Bounds on ground-state correlations in the infinite-U Hubbard model on the honeycomb lattice at n = 1/2

Spin-½ electrons move on an infinite two-dimensional lattice with sites A and B in each cell, and the operators c are projected so that no site is doubly occupied. Each cell's bonds, with the far end's cell offset in brackets, are A–B, B–A(1,0), B–A(0,1). Each site has three bonds.

  H = −Σ_bonds t T_ij,

with T_ij = Σ_σ (c†_iσ c_jσ + h.c.) and n_i = n_i↑ + n_i↓. Here t = 1. There are n = 1/2 electrons per site, or 1 per cell, and e is the ground-state energy per site. What can be proved about ⟨S(A00)·S(B00)⟩ and ⟨T(A00,B00)⟩, with S_i the spin at i, and about other local means, in any ground state averaged over the translations and point symmetries of H? Sites are named by position, so B10 is site B of cell (1,0).

Bounds and proved ranges are rounded outwards (lower ends down, upper ends up), and a tiny safety margin can shift even round values. Percentages and ratios come from the printed numbers.

Averaging also over spin rotations changes none of the means bounded here. The state's expectation values (moments) have the given density, and obey four more kinds of constraint. Minimizing and maximizing a mean over all symmetric moments that do so is a semidefinite program, whose dual certifies the range.

Positivity: ⟨O†O⟩ ≥ 0 for every O on one bond, and for all linear combinations of the following. Operators are taken from windows: those of radius 0 to 6, counted in bonds, around the sites A00 B00 hold 2, 6, 14, 24, 38, 54 and 74 sites. The largest supplies c_i. That of radius 2 supplies S_i; n_i; c†_i c_j; c_i c_j; ñ_i c_j; S_i c_j; S_i S_j. Here a pair i, j is a bond; ñ_i = n_i − 2/3. Adjoints and all spin components are included. Positivity is also imposed for all O on the sites A01 B01 A10 B10 A11. These involve 649 moments and give e ≥ −0.8641.

Energy: a ground state lies below every trial state. Uncorrelated sites, filled at random, have energy 0. A Fermi sea with one fixed spin direction on each site (a net spin of 0.25 per site) gives e ≤ −0.7872. Separate strips holding 11/12 of the bonds, in matrix-product states of bond dimension 50, give e ≤ −0.7393. So the moments' energy is held below −0.7872.

Stationarity: ⟨[H, O]⟩ = 0 for every number-conserving O. A search among O of low degree gave four independent equations with no new moments.

Stability: the state is a ground state of H − μN for some chemical potential μ, so ⟨O†[H − μN, O]⟩ ≥ 0. This is imposed for linear combinations of one-site operators from the window of radius 2. Since μ is unknown, they have to conserve N. For Hermitian O it is the sum rule ⟨[O, [H, O]]⟩ ≥ 0:
  O = n(A00) gives 3⟨T(A00,B00)⟩ ≥ 0.

The table has the proved ranges as constraints are added, and then as some are weakened again.
constraints | ⟨S(A00)·S(B00)⟩ | ⟨T(A00,B00)⟩ | seconds
single bonds and energy | −0.179 to 0.060 | 0.524 to 1.000 | <0.1
positivity and energy | −0.095 to 0.056 | 0.524 to 0.577 | 8
+ stationarity | −0.095 to 0.056 | 0.524 to 0.577 | 8
+ stability | −0.095 to 0.056 | 0.524 to 0.577 | 7
no energy ceiling | −0.199 to 0.126 | −0.001 to 0.577 | 6
no energy ceiling and no stability | −0.199 to 0.126 | −0.577 to 0.577 | 6
For ⟨S(A00)·S(B00)⟩, stationarity leaves the range as it is. With no ceiling it is 2.2 times as wide. For ⟨T(A00,B00)⟩, stationarity leaves the range as it is. With no ceiling it is 11 times as wide, and there stability cuts 50% of the range.

With all constraints, the proved ranges are these, beside uncertified values.
mean | bonds apart | proved range | best trial state
⟨T(A00,B00)⟩ | 1 | 0.524 to 0.577 | 0.525
⟨T(A00,A01)⟩ | 2 | −0.028 to 0.259 | 0.000
⟨S(A00)·S(B00)⟩ | 1 | −0.095 to 0.056 | 0.045
⟨S(A00)·S(A01)⟩ | 2 | −0.121 to 0.079 | 0.063
⟨n(A00) n(B00)⟩ | 1 | 0.117 to 0.232 | 0.181
⟨n(A00) n(A01)⟩ | 2 | 0.201 to 0.323 | 0.250

The sign of the spin correlation is left open for ⟨S(A00)·S(B00)⟩ and ⟨S(A00)·S(A01)⟩. The energy itself is known to 9.8% of the 0.7872 gained over the uncorrelated sites: −0.8641 ≤ e ≤ −0.7872.